Quantum free energy of a quartic double well at T = 1

With ħ and Boltzmann's constant 1, H = p²/2 + V on the whole line, and V = (1/2)x⁴ − x². Bound F = −T ln Z, where Z = tr e^(−H/T).

Bounds are rounded outwards (lower ones down, upper ones up), and the gaps between them come from the printed numbers, unless stated otherwise.

Take a Gaussian state centred at 0 with variances 2/3 in x and 7/6 in p. By Wick, ⟨x⁴⟩ = 4/3 and ⟨x²⟩ = 2/3, so ⟨H⟩ = 7/12 + 2/3 − 2/3 = 7/12. The variances' product is (n + ½)² = 7/9, and that Bose occupation n gives the entropy S = (n + 1)ln(n + 1) − n ln n ≈ 0.8146. Any state has ⟨H⟩ − TS ≥ F (Gibbs–Bogoliubov), so F ≤ −0.2312.

Oscillator states |n⟩ of frequency 4/3 have ⟨H⟩ = (27/64)n² + (65/192)n + 65/384, whose lowest values are 0.169, 0.930, 2.534, 4.982, 8.273. By Peierls's inequality their Boltzmann factors sum to at most Z, so all those with n ≤ 39 together give F ≤ −0.2817.

From below, V = (1/3)x² − 8/9 + P with P = (1/2)(x² − 4/3)² ≥ 0. Dropping P lowers every level, and leaves a harmonic well with floor −8/9 and ω² = 2/3. The floor plus T ln(2 sinh(ω/2T)), about −0.8889 − 0.1751, gives F ≥ −1.0640.

Golden–Thompson, tr e^(A+B) ≤ tr e^A e^B, puts F above its classical value: Z ≤ √(T/2π) ∫e^(−V/T). The first factor is 0.39894, and interval arithmetic puts the integral at most 4.1658, so F ≥ −0.5080. Keeping ω²x²/2 with the kinetic energy, for ω = 1, Mehler's kernel gives Z ≤ √(ω/(2π sinh(ω/T))) ∫exp((κx² − V)/T) with κ = ω²/2 − Tω tanh(ω/2T) ≈ 0.03788. The first factor is 0.3680, and with κ unrounded the integral is at most 4.3111, so F ≥ −0.4616.

Jensen's inequality for paths about their centroid (Feynman–Hibbs) smears V with variance 1/(12T) = 1/12 into (1/2)x⁴ − (3/4)x² − 7/96. The same formula then bounds Z from below, with an integral of at least 3.6472, so F ≤ −0.3750. Binding paths to their centroid with frequency ω = 2 (Feynman–Kleinert) cuts the variance to v = (T/ω²)(u coth u − 1) ≈ 0.07826, where u = ω/2T, and adds T ln(sinh u/u) − ω²v/2 ≈ 0.00492. The potential is then about 0.5x⁴ − 0.7652x² − 0.06415. Unrounded, it gives an integral of at least 3.6575, so F ≤ −0.3778.

Another split, picked for its gap in a larger basis, is V = 3x² − 8 + P with P = (1/2)(x² − 4)². Now keep P, and let Π project on the harmonic well's lowest states. The levels of ΠHΠ bound F from above. Replacing P by the smaller PΠ(ΠPΠ)⁻¹ΠP (Bazley–Fox) bounds it from below, and changes only finitely many harmonic levels, so the rest sum exactly. Gaps are relative to the estimated mean energy above V's minimum, Δ ≈ 0.995.
states | F ≥ | F ≤ | gap/Δ | time
2 | −2.318 | 0.175 | 251% | <0.01 s
4 | −0.479 | −0.290 | 19% | <0.01 s
6 | −0.3849 | −0.3793 | 0.56% | <0.01 s
8 | −0.3837 | −0.3824 | 0.13% | <0.01 s
12 | −0.383482 | −0.383461 | 0.0021% | <0.01 s
16 | −0.3834786 | −0.3834781 | 5.0×10⁻⁵% | <0.01 s
With 8 states the first levels lie in [0.0688, 0.0694], [0.8564, 0.8572], [2.389, 2.398], [4.16, 4.19], [6.18, 6.22]. With the first split, 12 states would leave an unrounded gap of 0.85% of Δ. That split's harmonic bound beats the first row's lower bound.

These are the bounds on F over a range of temperatures, with each simple method's parameters chosen anew.
T | harmonic: F ≥ | classical: F ≥ | Mehler: F ≥ | 16 states | Gaussian: F ≤ | Peierls: F ≤ | Hibbs: F ≤ | Kleinert: F ≤
4 | −6.139 | −4.668 | −4.638 | [−4.610, −4.607] | −4.230 | −4.392 | −4.608 | −4.608
2 | −2.460 | −1.580 | −1.541 | [−1.495, −1.494] | −1.253 | −1.351 | −1.492 | −1.493
1 | −1.064 | −0.508 | −0.462 | [−0.384, −0.383] | −0.231 | −0.281 | −0.375 | −0.377
1/2 | −0.567 | −0.208 | −0.157 | [−0.030, −0.029] | 0.064 | 0.052 | −0.0001 | −0.011
1/4 | −0.419 | −0.184 | −0.129 | [0.058, 0.059] | 0.122 | 0.121 | 0.131 | 0.098